Casimir bounds for a Heisenberg magnet on an infinite decorated chain of five sites per cell

Site i has spin sᵢ and spin vector Sᵢ (ħ = 1). H is the sum of h over all shifts of the site numbers by multiples of 5. Enclose the ground-state energy per cell, e₀, for
  (a) h = −S₁·S₂ − S₁·S₄ + S₃·S₅ + 2S₄·S₅ + 2S₅·S₆ + S₅·S₈ − S₅·S₁₀, with all spins 1
  (b) h = 4S₁·S₂ + S₁·S₄ + 4S₃·S₅ + 4S₄·S₅ + S₅·S₆ + S₅·S₈ + S₅·S₁₀, with all spins 1/2
  (c) h = 3S₁·S₂ + 3S₁·S₄ + 3S₃·S₅ + 2S₄·S₅ + 2S₅·S₆ + 4S₅·S₈ + 3S₅·S₁₀, with all spins 1/2

Bounds are rounded outwards (lower ones down, upper ones up). Percentages come from the rounded numbers as printed.

(a) Giving each term its own lowest eigenvalue, e₀ ≥ −15. Larger blocks can do better, and the addition of angular momenta solves some of them. Translates of a term count as the same term.

If the spins of two groups of sites add up to p ≥ q, the scalar product of their spin vectors is at least −q(p + 1). Allowing stars (a site with some of its neighbours), write h as the sum of the left sides in
  −S₁·S₂ ≥ −1
  −S₁·S₄ ≥ −1
  −S₅·S₁₀ ≥ −1
  S₅·(S₄ + S₆) ≥ −1·3 = −3
  S₅·(S₃ + S₄ + S₆ + S₈) ≥ −1·5 = −5
The shared terms add up: 1 + 1 = 2 for S₄·S₅, S₅·S₆. So e₀ ≥ −11. Allowing fully connected groups gains nothing. Allowing bipartite blocks (two groups with every bond between them) gains nothing.

For an upper bound, take the state, repeated every five sites, with
  S₄ + S₆ + S₈ (spin 3) and S₅ coupled to spin 2 up, with scalar product −4 and ⟨S₄ᶻ⟩ = ⟨S₆ᶻ⟩ = ⟨S₈ᶻ⟩ = 8/9, ⟨S₅ᶻ⟩ = −2/3
  S₂ᶻ = 1
In a group of sites at its largest spin p, Sᵢ acts as sᵢ/p times the group's spin, and an inner bond gives sᵢsⱼ. The moments follow from a rule: if spins p and q are coupled to total spin S with Sᶻ = S, the first has the mean z component [S(S+1) + p(p+1) − q(q+1)]/(2S + 2). A bond between separate factors of the state gives ⟨Sᵢᶻ⟩⟨Sⱼᶻ⟩. This gives ⟨h⟩ = −8/9 − (8/9)·(8/9) + (8/9)·(−2/3) + 2·(−4/3) + 2·(−4/3) − 4/3 − (−2/3)·(−2/3) = −760/81 ≤ −9.3827.

Hence −11 ≤ e₀ ≤ −9.3827, a gap of 17% of the trial energy's depth below the spectrum's mean (at 0).

(b) Term by term, e₀ ≥ −12.

Allowing stars, write h as the sum of the left sides in
  3S₁·S₂ ≥ −3·(1/2)·(3/2) = −9/4
  S₁·(S₂ + S₄) ≥ −(1/2)·2 = −1
  3S₅·(S₃ + S₄) ≥ −3·(1/2)·2 = −3
  (1/2)S₅·(S₃ + S₄ + S₆ + S₈) ≥ −(1/2)·(1/2)·3 = −3/4
  (1/2)S₁₀·(S₅ + S₈ + S₉ + S₁₁ + S₁₃ + S₁₅) ≥ −(1/2)·(1/2)·4 = −1
Here 3 + 1 = 4 for S₁·S₂; 3 + 1/2 + 1/2 = 4 for S₃·S₅, S₄·S₅; 1/2 + 1/2 = 1 for S₅·S₆, S₅·S₈; (1/2)·2 = 1 for S₅·S₁₀. So e₀ ≥ −8. Allowing fully connected groups gains nothing. Allowing bipartite blocks gains nothing.

For an upper bound, take the state, repeated every five sites, with
  S₃ + S₄ (spin 1) and S₅ coupled to spin 1/2 up, with scalar product −1 and ⟨S₃ᶻ⟩ = ⟨S₄ᶻ⟩ = 1/3, ⟨S₅ᶻ⟩ = −1/6
  the singlet S₁·S₂ = −3/4
This gives ⟨h⟩ = 4·(−3/4) + 4·(−1/2) + 4·(−1/2) + (−1/6)·(1/3) + (−1/6)·(−1/6) = −253/36 ≤ −7.0277.

Hence −8 ≤ e₀ ≤ −7.0277, a gap of 14% of the trial energy's depth below the spectrum's mean (at 0).

(c) Term by term, e₀ ≥ −15.

Allowing stars, write h as the sum of the left sides in
  S₈·S₅ ≥ −(1/2)·(3/2) = −3/4
  3S₁·(S₂ + S₄) ≥ −3
  S₈·(S₅ + S₁₀) ≥ −1
  (1/2)S₅·(S₃ + S₄ + S₆ + S₈) ≥ −3/4
  (3/2)S₁₀·(S₅ + S₈ + S₉ + S₁₁ + S₁₃ + S₁₅) ≥ −(3/2)·(1/2)·4 = −3
Here 1 + 1 + 1/2 + 3/2 = 4 for S₅·S₈; 1 + 1/2 + 3/2 = 3 for S₃·S₅; 1/2 + 3/2 = 2 for S₄·S₅, S₅·S₆; (3/2)·2 = 3 for S₅·S₁₀. So e₀ ≥ −17/2 = −8.5.

Over all pairs of a group with total spin S, Σ Sᵢ·Sⱼ = [S(S+1) − Σ sᵢ(sᵢ+1)]/2. Allowing fully connected groups, write h as the sum of the left sides in
  3S₁·(S₂ + S₄) ≥ −3
  S₅·(S₄ + S₆ + S₈) ≥ −(1/2)·(5/2) = −5/4
  (1/2)S₅·(S₃ + S₄ + S₆ + S₈) ≥ −3/4
  (1/2)S₁₀·(S₅ + S₈ + S₉ + S₁₁ + S₁₃ + S₁₅) ≥ −1
  2[S₅·S₈ + S₅·S₁₀ + S₈·S₁₀] ≥ 2(3/4 − 3·(3/4))/2 = −3/2
Here 1 + 1/2 + 1/2 = 2 for S₄·S₅, S₅·S₆; 1 + 1/2 + 1/2 + 2 = 4 for S₅·S₈; 1/2 + 1/2 + 2 = 3 for S₃·S₅; (1/2)·2 + 2 = 3 for S₅·S₁₀. So e₀ ≥ −15/2 = −7.5. Allowing bipartite blocks gains nothing.

For an upper bound, take the state, repeated every five sites, with
  S₂ + S₄ (spin 1) and S₁ coupled to spin 1/2 up, with scalar product −1 and ⟨S₁ᶻ⟩ = −1/6, ⟨S₂ᶻ⟩ = ⟨S₄ᶻ⟩ = 1/3
  the singlet S₅·S₈ = −3/4
This gives ⟨h⟩ = 3·(−1/2) + 3·(−1/2) + 4·(−3/4) = −6.

Hence −7.5 ≤ e₀ ≤ −6, a gap of 25% of the trial energy's depth below the spectrum's mean (at 0).